Building a superpotential for a regularized Yukawa well in two dimensions, one function at a time

In the continuum in two dimensions, H = −∇² + V(r) (ħ = 1, mass ½), with V(r) = −5(e^(−r) − e^(−3r))/r. Bound the lowest level E with m = 0 by factorizing H. Errors are relative to the binding energy.

Bounds are rounded outwards (lower ones down, upper ones up). Errors come from the printed numbers, unless stated otherwise.

For m = 0 and any φ(r), let A = d/dr − 1/(2r) + φ. On reduced radial functions H = A†A + L, where L = V + φ′ + φ/r − φ², so E ≥ inf L (Barta), as A†A ≥ 0. If the solution of Au = 0 has a finite norm and energy, it gives the upper bound ⟨L⟩. Maximizing inf L is a convex problem. Of 27 candidate terms, each step adds the one that does best and can be rounded and proved in interval arithmetic, with near ties going to the shorter formula. A few of the others, picked by rank, are compared with it, using unrounded and uncertified optima. The tables give each step's bounds, L at a few radii, and the time to round and prove the lower bound. Errors are measured from the middle of the node count's interval.

1. Alone, r e^(−r) leaves an error of 23%. Using r/√(0.04 + r²) instead would make it 1.8 times as large, and using r/(0.25 + r²) instead would make it 2.5 times as large. With φ = 3.9r e^(−r), L = −5e^(−r)/r + 7.8e^(−r) − 3.9r e^(−r) − 15.21r²e^(−2r) + 5e^(−3r)/r ≥ −2.22, tightest at r ≈ 0 and 1.1.
2. Adding r/(1 + r²) removes 70% of the error. That gain would be 98% as large with r e^(−5r), 88% with e^(−2r) and under 1% with 1/r. With φ = 5.8r e^(−r) − 1.76r/(1 + r²), L = −3.52/(1 + r²) − 5e^(−r)/r + 11.6e^(−r) − 5.8r e^(−r) + 0.4224r²/(1 + r²)² + 20.416r²e^(−r)/(1 + r²) − 33.64r²e^(−2r) + 5e^(−3r)/r ≥ −1.93, tightest at r ≈ 0 and 0.69.
3. Adding r e^(−r²) removes 47% of the error. That gain would be 96% as large with r/√(4 + r²), 16% with a constant and under 1% with 1/r. With φ = 5.8r e^(−r) − 1.25r/(1 + r²) − 0.484r e^(−r²), L = −2.5/(1 + r²) − 5e^(−r)/r + 11.6e^(−r) − 5.8r e^(−r) + 0.9375r²/(1 + r²)² + 14.5r²e^(−r)/(1 + r²) − 33.64r²e^(−2r) + 5e^(−3r)/r − 0.968e^(−r²) + 0.968r²e^(−r²) − 1.21r²e^(−r²)/(1 + r²) + 5.6144r²e^(−r(1 + r)) − 0.234256r²e^(−2r²) ≥ −1.87, tightest at r ≈ 0, 0.47 and 1.2.
4. Adding r e^(−5r) removes 54% of the error. That gain would be 39% as large with e^(−r). The term r e^(−r) drops out. With φ = 3.34r/(1 + r²) − 0.865r e^(−r²) + 2r e^(−5r), L = 6.68/(1 + r²) − 5e^(−r)/r − 17.8356r²/(1 + r²)² + 5e^(−3r)/r + 4e^(−5r) − 10r e^(−5r) − 13.36r²e^(−5r)/(1 + r²) − 1.73e^(−r²) + 1.73r²e^(−r²) + 5.7782r²e^(−r²)/(1 + r²) − 4r²e^(−10r) + 3.46r²e^(−r(5 + r)) − 0.748225r²e^(−2r²) ≥ −1.834, tightest at r ≈ 0.26, 0.74 and 1.4.

A validated node count gives −1.80315 < E < −1.80314.
step | lower | error | upper | error | L(0.05) | L(0.3) | L(0.67) | L(1.2) | L(3) | time
1 | −2.22 | 23% | u ∉ L² | – | −1.85 | −1.41 | −1.95 | −2.19 | −0.62 | 10 ms
2 | −1.93 | 7.0% | u ∉ L² | – | −1.83 | −1.88 | −1.93 | −1.85 | −0.52 | 30 ms
3 | −1.87 | 3.7% | u ∉ L² | – | −1.780 | −1.835 | −1.851 | −1.869 | −0.637 | 50 ms
4 | −1.834 | 1.7% | −1.7962 | 0.39% | −1.442 | −1.830 | −1.832 | −1.826 | −1.018 | 80 ms

Refitting without one term multiplies the final unrounded error by 19 (r/(1 + r²)), 5.4 (r e^(−r²)) and 39 (r e^(−5r)).